Stability against breakup of charges (+3, +3, −2, −2, −2) of masses (1.5, 1.5, 1.5, 1, 1) in a plane

Five point charges move in a continuous plane, with H = Σ pᵢ²/2mᵢ + Σᵢ<ⱼ qᵢqⱼ/rᵢⱼ and ħ = 1. Particles 1 to 5 have charges +3, +3, −2, −2, −2 and masses 1.5, 1.5, 1.5, 1, 1. E is the bottom of the spectrum, at zero total momentum, with identical particles symmetric in space. Labels such as 13 name groups of particles. Is there a bound state, and by how much?

All bounds are rounded outwards (lower ones down, upper ones up). Percentages come from the printed numbers and, except the first trial function's, are rounded down.

By the HVZ theorem the continuum starts at the lowest breakup into two fragments. A trial energy proves binding only against lower bounds on those. A fragment with no attraction counts as 0, and a pair with attraction −g/r and ν = 1/mᵢ + 1/mⱼ has −2g²/ν. Triples are bounded below by a verified local energy (Barta) or by their pairs, and quadruples by a splitting into triples. Upper bounds come from Gaussians or from their own breakups. Rounded outwards:
13, 23: g = 6, ν = 4/3, energy −54
14, 15, 24, 25: g = 6, ν = 5/3, energy −43.2
123: [−54.110, −54.000], not shown to be below its pair 13
124, 125: [−43.267, −43.200], not shown to be below its pair 14
134, 135, 234, 235: [−66.829, −66.417], at least 22% below its pair 13
145, 245: [−58.563, −58.274], at least 34% below its pair 14
1234, 1235: [−119.756, −101.635]
1245: [−105.528, −90.554]
1345, 2345: [−72.375, −66.417]

The breakups, up to symmetry, are:
fragments | their charges | energy
145 + 23 | −1, +1 | [−112.563, −112.274]
134 + 25 | −1, +1 | [−110.029, −109.617]
1234 + 5 | +2, −2 | [−119.756, −101.635]
1245 + 3 | +2, −2 | [−105.528, −90.554]
1345 + 2 | −3, +3 | [−72.375, −66.417]
123 + 45 | +4, −4 | [−54.110, −54.000]
124 + 35 | +4, −4 | [−43.267, −43.200]
345 + 12 | −6, +6 | 0
The threshold is in [−119.756, −112.274]. If the lowest breakup has oppositely charged fragments, their 1/r tail binds them. Here every breakup is of that type. So the system is bound whatever a trial function gives.

A first trial function is exp(−Σ aᵢⱼrᵢⱼ²), with a₁₃ = a₂₃ = 11, a₁₄ = a₁₅ = a₂₄ = a₂₅ = 6.9 and the rest zero. Its kinetic energy is Σaν ≈ (2 × 11 × 4/3 + 4 × 6.9 × 5/3) ≈ 75.3. Each ⟨1/r⟩ is √(2π/Ω), where Ω is the pair's resistance in a network of conductances aᵢⱼ: Ω₁₂ = 0.08065, Ω₁₃ = Ω₂₃ = 0.06562, Ω₁₄ = Ω₁₅ = Ω₂₄ = Ω₂₅ = 0.09263, Ω₃₄ = Ω₃₅ = 0.1179, Ω₄₅ = 0.1449. The potential energy is 9 × 8.826 − 12 × 9.785 − 24 × 8.236 + 8 × 7.300 + 4 × 6.585 ≈ −150.9. The total, about −75.6, is 37% short of −119.756.

Sums of such Gaussians, symmetrized and with every aᵢⱼ locally optimized as a random search adds terms, under a growing cap on their widths, give in ball arithmetic the upper bounds U. Margins are relative, and rounded down.
Gaussians | U | margin below −119.756 | below −112.274 (no proof) | seconds
1 | −97.2 | −18.9% | −13.5% | 0.02
4 | −122.1 | 1.95% | 8.75% | 0.1
12 | −130.7 | 9.13% | 16.4% | 0.6
35 | −133.028 | 11.0% | 18.4% | 1.8
100 | −133.498 | 11.4% | 18.9% | 6.3
300 | −133.568 | 11.5% | 18.9% | 39

U first passes −119.756 with four Gaussians. The system is bound, by at least 13.8. A separate splitting of H into triples gives E ≥ −182.72, so the binding energy is at most 70.5.

In the last trial state (⟨1/r⟩ is rounded so as to raise the energy, and ⟨r⟩ is uncertified):
pairs | qᵢqⱼ | ⟨1/r⟩ | ⟨r⟩ | ⟨r⟩ of the pair alone
12 | +9 | 6.8862 | 0.209 | –
13, 23 | −6 | 13.031 | 0.160 | 0.111
14, 15, 24, 25 | −6 | 10.764 | 0.185 | 0.139
34, 35 | +4 | 7.3502 | 0.216 | –
45 | +4 | 6.7012 | 0.236 | –